Density-matrix bounds for HAsO as O–As–H bends, (10e, 8o)

The model geometry is Cs, with these bond lengths in Å: As–O 1.63; As–H 1.57. Angle: H–As–O 102°. From there the angle O–As–H is set to θ = 75°, 90°, 105°, 120°, 135°, 150°, 165° and 180°. At each point H is the Coulomb Hamiltonian of 10 electrons in the 8 natural orbitals of a ¹A′ CASSCF/cc-pVDZ solution, with 16 inner orbitals (12 a′, 4 a″) kept full. This finite model is defined by its integrals in double precision, and its lower bounds say nothing about the continuum.

Orbitals at 105° (Cs labels; main atomic weights; outer means beyond the valence shells):
1 (a′): mainly s; O 2s 67%, As 4s 26%
2 (a′): mixed; As 4s 51%, O 2s 22%
3 (a′): O 2p
4 (a′): σ(As–O); O 2p 70%, As 4p 26%
5 (a″): π(As–O); O 2p 67%, As 4p 32%
6 (a″): π*(As–O); As 4p 61%, O 2p 31%
7 (a′): σ*(As–O); As 4p 45%, O 2p 20%, non-valence 17%
8 (a′): partly outer O p

E(θ) is H's lowest singlet eigenvalue, in millihartree (mEh) from −2309.544 hartree. The correlation energy will mean its depth below the restricted Hartree–Fock solution of H that is reached from Φ, the closed-shell determinant of these orbitals with most weight in that state. How do the lower bounds hold up along this path, and do MP2 or coupled cluster fall below them?

Energy bounds are rounded outwards (lower ones down, upper ones up), and MP2, CCSD and CCSD(T) energies towards E. The bounds' gaps, and the percentages that follow, come from the printed numbers.

⟨H⟩ is linear in the one- and two-electron density matrices (the moments), so its minimum under conditions that every state obeys is a lower bound, here certified in interval arithmetic. The minimizing moments are called the optimum. With annihilators a, occupations n = a†a and their total N, ⟨B†B⟩ ≥ 0 for any linear combination B of monomials aa (D), a†a† (Q) or a†a (G). For aaa (T1) or a†aa (T2), the three-electron terms cancel in ⟨B†B + BB†⟩ ≥ 0. The moments are spin-invariant, and obey the sum rules ⟨X(N − 10)⟩ = ⟨XS_z⟩ = 0 for X = 1 or a†a.

Full CI gives the trial state Ψ (¹A′), which is numerically exact, so the gaps below are the lower bounds' own slack.
θ | natural occupations | weight of Φ | correlation energy | E ≤
75° | 2.00 2.00 1.98 1.96 1.91 0.09 0.04 0.02 | 0.93 | 129 | −96.869
90° | 2.00 2.00 1.98 1.97 1.92 0.09 0.04 0.02 | 0.93 | 131 | −125.788
105° | 2.00 2.00 1.97 1.97 1.92 0.08 0.04 0.03 | 0.93 | 133 | −133.099
120° | 2.00 2.00 1.97 1.96 1.92 0.08 0.04 0.03 | 0.93 | 135 | −122.793
135° | 2.00 2.00 1.97 1.96 1.92 0.08 0.04 0.03 | 0.93 | 137 | −97.694
150° | 2.00 2.00 1.97 1.95 1.92 0.08 0.05 0.03 | 0.92 | 140 | −59.843
165° | 2.00 1.99 1.97 1.94 1.92 0.09 0.06 0.03 | 0.92 | 144 | −10.836
180° | 2.00 1.99 1.92 1.91 1.91 0.12 0.12 0.03 | 0.87 | 167 | 36.678

Lower bounds, with each gap as a share of the correlation energy:
θ | DQ | DQG | DQG+T1 | DQG+T1+T2
75° | −699 (467%) | −104.15 (5.6%) | −101.98 (4.0%) | −97.430 (0.43%)
90° | −755 (480%) | −133.24 (5.7%) | −131.03 (4.0%) | −126.374 (0.45%)
105° | −788 (492%) | −140.62 (5.7%) | −138.48 (4.0%) | −133.721 (0.47%)
120° | −799 (501%) | −130.44 (5.7%) | −128.33 (4.1%) | −123.464 (0.50%)
135° | −790 (505%) | −105.64 (5.8%) | −103.47 (4.2%) | −98.434 (0.54%)
150° | −768 (506%) | −68.38 (6.1%) | −65.97 (4.4%) | −60.685 (0.60%)
165° | −740 (506%) | −20.43 (6.7%) | −17.56 (4.7%) | −11.833 (0.69%)
180° | −740 (465%) | 21.02 (9.4%) | 26.48 (6.1%) | 35.004 (1.0%)
mean seconds | 0.2 | 0.3 | 0.6 | 4.7

Next is the DQG optimum, uncertified. An eigenvalue is the least value of a condition's mean square over B with coefficients of norm 1 (– if above −10⁻⁵).
θ | DQG gap | largest difference from Ψ's occupations | T1 eigenvalue | T2 eigenvalue | gap closed by T1
75° | 7.281 | 0.013 | −0.0034 | −0.0053 | 30%
90° | 7.452 | 0.013 | −0.0034 | −0.0054 | 30%
105° | 7.521 | 0.014 | −0.0033 | −0.0053 | 28%
120° | 7.647 | 0.013 | −0.0033 | −0.0052 | 28%
135° | 7.946 | 0.013 | −0.0033 | −0.0052 | 27%
150° | 8.537 | 0.014 | −0.0035 | −0.0059 | 28%
165° | 9.594 | 0.015 | −0.0044 | −0.0074 | 30%
180° | 15.658 | 0.038 | −0.015 | −0.020 | 35%

At 105°, Ψ has the leading weights |22222000⟩ 0.930, |22220200⟩ 0.026, |22211110⟩ 0.014 (digits are occupations of that point's natural orbitals, in order). The DQG optimum violates T2, for example on orbitals 3 [O 2p], 7 [σ*(As–O)] and 8 [partly outer O p]. For B = a†₇↑a₈↑a₃↑ (braces are anticommutators), {B†, B} = n₃↑(1−n₇↑)n₈↑ + (1−n₃↑)n₇↑(1−n₈↑) = n₇↑ − n₃↑n₇↑ + n₃↑n₈↑ − n₇↑n₈↑ has the mean 0.0011 in Ψ, but −0.0010 in that optimum. Alone, this inequality gives E ≥ −140.52, closing 1.3% of the gap.

That optimum also violates T1, for example on orbitals 3 [O 2p], 4 [σ(As–O)] and 8 [partly outer O p]. For B = a₈↑a₄↑a₃↑, {B†, B} = n₃↑n₄↑n₈↑ + (1−n₃↑)(1−n₄↑)(1−n₈↑) = 1 − n₃↑ − n₄↑ − n₈↑ + n₃↑n₄↑ + n₃↑n₈↑ + n₄↑n₈↑ has the mean 0.0005 in Ψ, but −0.0008 in that optimum. Alone, this inequality gives E ≥ −140.53, closing 1.2% of the gap.

At 180°, where the DQG gap is largest in mEh, Ψ has the leading weights |22222000⟩ 0.870, |22211110⟩ 0.028, |22202200⟩ 0.021. The DQG optimum violates T2, for example on orbitals 4, 5 [π(As–O)] and 7 [π*(As–O)]. Take B₁ = a†₄↑a₇↑a₅↑ and B₂ = a†₄↓a₇↓a₅↑.
rounded mean of | Ψ | DQG
{B₁†, B₁} = (1−n₄↑)n₅↑n₇↑ + n₄↑(1−n₅↑)(1−n₇↑) = n₄↑ − n₄↑n₅↑ − n₄↑n₇↑ + n₅↑n₇↑ | 0.005 | 0.006
{B₂†, B₂} = (1−n₄↓)n₅↑n₇↓ + n₄↓(1−n₅↑)(1−n₇↓) | 0.013 | 0.000
{B₁†, B₂} = −[n₅↑ + (1−n₅↑)]a†₄↓a†₇↑a₇↓a₄↑ = −a†₄↓a†₇↑a₇↓a₄↑ | −0.004 | −0.008
In the last column B₂ has a mean square of about zero, which by Cauchy–Schwarz leaves no room for such a cross term. For B = B₁ + B₂, ⟨B†B + BB†⟩ = 0.006 + 0.000 − 2×0.008 = −0.010, against 0.010 in Ψ. Alone, this 2×2 block gives E ≥ 21.17, closing 1.0% of the gap.

That optimum also violates T1, for example on orbitals 3 [σ*(As–O, As–H)], 4 [π(As–O)] and 6 [π*(As–O)]. Take B₁ = a₄↑a₃↓a₃↑ and B₂ = a₆↓a₆↑a₄↑.
rounded mean of | Ψ | DQG
{B₁†, B₁} = n₃↑n₃↓n₄↑ + (1−n₃↑)(1−n₃↓)(1−n₄↑) = 1 − n₃↑ − n₃↓ − n₄↑ + n₃↑n₃↓ + n₃↑n₄↑ + n₃↓n₄↑ | 0.914 | 0.890
{B₂†, B₂} = n₄↑n₆↑n₆↓ + (1−n₄↑)(1−n₆↑)(1−n₆↓) | 0.017 | 0.016
{B₁†, B₂} = [n₄↑ + (1−n₄↑)]a†₃↑a†₃↓a₆↓a₆↑ = a†₃↑a†₃↓a₆↓a₆↑ | −0.114 | −0.142
In the last column the cross term's size exceeds the Cauchy–Schwarz limit √(0.890×0.016) = 0.119. For B = B₁ + 5B₂, ⟨B†B + BB†⟩ = 0.890 + 25×0.016 − 10×0.142 = −0.130, against 0.199 in Ψ. Alone, this 2×2 block gains next to nothing.

MP2, CCSD (iterated from the CISD amplitudes) and CCSD(T) are floating-point values for the same H, on the restricted Hartree–Fock solution that Φ relaxes to. A value below a lower bound is marked with the first rung that shows it. Unmarked values lie above E.
θ | HOMO–LUMO gap (hartree) | MP2 | CCSD | CCSD(T)
75° | 0.62 | −100.1 < DQG+T1+T2 | −94.7 | −95.42
90° | 0.64 | −130.0 < DQG+T1+T2 | −123.5 | −124.33
105° | 0.65 | −138.3 < DQG+T1+T2 | −130.7 | −131.62
120° | 0.65 | −128.9 < DQG+T1 | −120.2 | −121.27
135° | 0.64 | −104.6 < DQG+T1 | −94.8 | −96.11
150° | 0.62 | −67.4 < DQG+T1 | −56.6 | −58.15
165° | 0.57 | −19.0 < DQG+T1 | −7.0 | −8.98
180° | 0.43 | 27.2 < DQG+T1+T2 | 46.2 | 39.2
MP2 is below this H's exact energy at 75°, 90°, 105°, 120°, 135°, 150°, 165° and 180°, at 180° by at least 35.004 − 27.2 = 7.804 mEh (4.7% of the correlation energy).

One point's lower bound and another's upper bound enclose E(180°) − E(105°), which the trial energies put at 169.777.
conditions | at least | at most | width over that
DQG | 21.02 − (−133.099) = 154.119 | 36.678 − (−140.62) = 177.298 | 14%
DQG+T1 | 26.48 − (−133.099) = 159.579 | 36.678 − (−138.48) = 175.158 | 9.2%
DQG+T1+T2 | 35.004 − (−133.099) = 168.103 | 36.678 − (−133.721) = 170.399 | 1.4%
DQG+T1 proves that 105° is the lowest of these points in this orbital space, whereas DQG cannot rule out 90°.